Josephson array at offset charge 1/3 on the triangular lattice: moment bootstrap

On the infinite triangular lattice, each site has a phase θ and an integer charge n = −i∂/∂θ. A site has 6 neighbours. With ν = n − 1/3 and θ_ij = θ_i − θ_j,
H = ½ Σ ν_i² − 0.05 Σ_⟨ij⟩ cos θ_ij.
Bound the ground-state energy per site, e.

Bounds and proved ranges are rounded outwards (lower ends down, upper ends up). Gaps come from the rounded bounds.

A first lower bound is an uncertainty relation. Let C + iS = 0.05 Σ_j exp i(θ − θ_j) around a site, so that C² + S² ≤ 0.09. For A = ν − i(0.8)S, A†A ≥ 0 reads ν² ≥ 0.8C − 0.64S². A site's energy is at least ½ν² − ½C ≥ 0.32C² − 0.1C − 0.0288, so e ≥ −0.037. Using instead ν² ≥ 1/9 and C ≤ 0.3 gives −17/180.

Trial states give the upper bounds 0.05524 from a mean-field product with ⟨n⟩ = 0.04 and |⟨exp iθ⟩| = 0.24; 0.05377 from a product of clusters of 4 sites. A pair gas starts from n = 0 everywhere, with energy 0.055556. Exciting a bond to the normalized first-order correction to its two sites costs Δ = 1, with matrix element τ = 0.035355. Let ψ be the square root of a distribution that excites disjoint bonds with weight y² each, y = 0.035. As ψ ≥ 0 and no off-diagonal element of H is positive, other hops can be dropped, and a bond that is excited with probability w adds at most w(Δ − 2τ/y). The monomer–dimer recursion gives w ≥ 0.0012087. With 3 bonds per site that adds at most −0.003699, so e ≤ 0.05186.

The bootstrap works with the moments of a large periodic lattice's ground state, which stays a ground state when averaged over the space group, complex conjugation and the global phase. Let 1 be a neighbour of site 0, with a prime for another such neighbour, and average over the choices. Products are Weyl-ordered. Then
e = ½⟨ν²⟩ − 0.15⟨cos(θ₀ − θ₁)⟩.
Minimizing this under constraints that the ground state obeys gives a lower bound. For any operators O, the matrix ⟨O†O′⟩ is positive (positivity), and ⟨[H, O]⟩ = 0 (stationarity). As no O can lower the energy, the matrix G(O, O′) = ½⟨O†[H, O′] + O′†[H, O]⟩ is positive too (stability). For example,
⟨[H, ν₀ exp i(θ₀ − θ₁)]⟩ = −0.025 − (1/8)⟨cos(θ₁ − θ₁′)⟩ − ⟨ν₀ν₁ cos(θ₀ − θ₁)⟩ + ⟨ν₀² cos(θ₀ − θ₁)⟩ + 0.025⟨cos(2θ₀ − 2θ₁)⟩ + (1/8)⟨cos(2θ₀ − θ₁ − θ₁′)⟩ = 0
G(exp(iθ), exp(iθ)) = 1/2 + ⟨ν⟩
G(exp(−iθ), exp(−iθ)) = 1/2 − ⟨ν⟩
G(exp i(θ₀ − θ₁), exp i(θ₀ − θ₁)) = 1

The first rung is positivity for the operators 1, ν₀, and ν_j and exp ±iθ_0j for the 6 neighbours j of site 0. Later rungs add stationarity and stability, which grow with the moments in use, and these groups of operators (not counting any that the first rung has):
phases (19 operators): exp iθ within two steps
far (60 operators): ν and exp iθ_ij on bonds with an end within one step
two-step (54 operators): exp iθ_ik for two-step paths ijk that contain site 0
doubles (12 operators): exp 2iθ_ij on bonds at site 0
kicks (76 operators): exp iθ_i times 1, ν_i, ν_j or exp iθ_ij, and adjoints, on the same bonds
currents (24 operators): ν_i exp ±iθ_ij there
integers: ⟨O†N(N − 1)O′⟩ is positive for phase factors O, as N = n₀ or n₀ + n_j is a whole number
Each dual certificate is checked in interval arithmetic. Its residual is controlled by a priori bounds from ⟨ν²⟩ ≤ 0.42, which holds because e is at most the energy of n = 0.

Each row keeps the earlier constraints. Where there was a choice, the first column shows the gap that each candidate would leave, and the best was taken. Gaps to 0.05186 are relative to the best trial state's gain over the state n = 0, which is 1/18 − 0.05186 ≈ 0.00370.
gap if added | added | moments | largest matrix | e ≥ | gap | seconds (other candidates excluded)
– | first rung | 16 | 20 | −0.01969 | 1934% | 0.02
phases 1934%, far 1898%, two-step 1736%, doubles 1779%, kicks 1568%, currents 1570%, integers 758%, stationarity 1934%, stability 1934% | integers | 93 | 20 | 0.02382 | 758% | 0.04
phases 694%, far 653%, two-step 506%, doubles 669%, kicks 179%, currents 166%, stationarity 608%, stability 758% | currents | 100 | 44 | 0.04573 | 166% | 0.07
phases 155%, far 146%, two-step 122%, doubles 161%, kicks 155%, stationarity 145%, stability 166% | two-step | 524 | 98 | 0.04735 | 122% | 0.7
phases 122%, far 119%, doubles 119%, kicks 122%, stationarity 113%, stability 122% | stationarity | 524 | 98 | 0.04767 | 113% | 0.7
phases 113%, far 109%, doubles 96%, kicks 105%, stability 113% | doubles | 559 | 110 | 0.04829 | 96% | 0.8
phases 96%, far 92%, kicks 96%, stability 96% | far | 666 | 158 | 0.04844 | 92% | 2
phases 92%, kicks 92%, stability 92% | phases | 666 | 158 | 0.04844 | 92% | 2
kicks 92%, stability 92% | kicks | 666 | 158 | 0.04844 | 92% | 2
– | stability | 726 | 158 | 0.04844 | 92% | 2
The last rung has 33 stationarity equations. Its gap is 1532% without integers, 125% without currents, 116% without stationarity, 105% without two-step, 100% without doubles, 96% without far and still 92% without any one of kicks, stability or phases.

Some optimal moments of the first and last rungs follow. They are uncertified, and quantities at an optimum use their unrounded values. Extremizing a moment on the last rung, with the energy held below the best trial state's, proves a range for it. A dash marks a first-rung moment that isn't in e.
moment | first rung | last rung | proved range
⟨ν⟩ | – | −0.25 | −0.34 to −0.12
⟨ν²⟩ | 0.039 | 0.155 | 0.117 to 0.197
⟨cos(θ₀ − θ₁)⟩ | 0.26 | 0.19 | 0.04 to 0.32
⟨ν₀ν₁⟩ | – | 0.06 | −0.02 to 0.12
⟨cos(2θ₀ − 2θ₁)⟩ | – | 0.0001 | −0.030 to 0.034
The bounds leave open whether the mean charge ⟨n⟩ = ⟨ν⟩ + 1/3 is exactly 0. In all, 0.04844 ≤ e ≤ 0.05186.

With integers, currents, two-step, stationarity and doubles added, at other Josephson couplings:
factor | e ≥ | trial state's e | ⟨ν⟩
1/4 | 0.055308 | 0.055322 | −0.33338 to −0.33318
1/2 | 0.05449 | 0.05463 | −0.3337 to −0.3306
2 | −0.005 | 0.017 | −0.31 to 0.16
4 | −0.157 | −0.120 | −0.30 to 0.27